Barta's bound for the Heisenberg model on an 8-site fragment of the honeycomb lattice

For 8 spins 1/2, H = Σ Sᵢ·Sⱼ over 7 bonds: 1–3, 2–3, 2–5, 3–6, 4–7, 6–7, 7–8. Bound the lowest energy E with total Sᶻ = 1, and the step from E to the lowest energy with Sᶻ = 2.

Bounds are rounded outwards (lower ones down, upper ones up) unless marked “about”. Errors and the step's range come from the printed bounds.

Rotating the sublattice {3,5,7} by π about z (Marshall) makes every exchange element −1/2, so E ≥ min Hψ/ψ for any ψ > 0 on the 56 configurations with 3 spins down. By Lieb–Mattis the ground state has spin (5 − 3)/2 = 1, so E is its energy. If a counts antiparallel bonds, ψ = 1 has Hψ/ψ = 1.75 − a. As a is at most 7 and averages 7×2×3×5/(8×7) = 15/4, −5.25 ≤ E ≤ −2.000.

Take ψ = tᵃ with t = 1.44. Exchanging an antiparallel bond's spins adds −½t^(the change in a) to the diagonal energy. The worst configuration at each a:
a | configurations | down spins of the worst | Hψ/ψ
7 | 1 | {3,5,7} | −1.75 − ½(t⁻¹ + 3t⁻² + 3t⁻³) ≥ −3.323
6 | 2 | {2,3,7} | −1.25 − ½(t + 1 + t⁻¹ + 2t⁻² + t⁻³) ≥ −3.467
5 | 11 | {1,5,7} | −0.75 − ½(t² + t + t⁻¹ + 2t⁻²) ≥ −3.337
4 | 20 | {5,6,7} | −0.25 − ½(t³ + t + 2) ≥ −3.463
3 | 13 | {2,3,6} | 0.25 − ½(t³ + t² + t) ≥ −3.000
2 | 8 | {1,3,6} | 0.75 − ½(2t³) ≥ −2.236
1 | 1 | {4,7,8} | 1.25 − ½(t³) ≥ −0.243
So E ≥ −3.467. Raising t worsens the row a = 4, and lowering it a = 6. Numerically, those values of a hold 16% and 25% of the true state's weight.

For comparison, H is the sum of the stars of 1 and 3 bonds around {3,5,7}, with the minima −(1 + 2)/4 and −(3 + 2)/4, so E ≥ −0.75 − 2×1.25 = −3.25.

The eigenvector certifies −3.04463 ≤ E ≤ −3.04462. Barta's and Rayleigh's bounds, each optimized, with parameters counted after symmetry and errors relative to that upper end:
  tᵃ (1 parameter): −3.467 (14%) and −2.835 (6.9%)
  a factor per bond and site (12 parameters): −3.104 (2.0%) and −2.999 (1.5%)
  + pairs at distance 2 (19 parameters): −3.073 (0.93%) and −3.04401 (0.020%)
  + all pairs (21 parameters): −3.067 (0.74%) and −3.04407 (0.018%)
Rayleigh's best t is about 1.775, and at its unrounded value Barta's bound is about −5.0.

With 2 spins down, such functions give [−2.307554, −2.307553]. So by them alone the step lies between −2.307554 + 3.04407 = 0.736516 and −2.307553 + 3.067 = 0.759447. That sector's eigenvector certifies [−2.307554, −2.307553], and the two eigenvectors narrow the difference to [0.737066, 0.737077].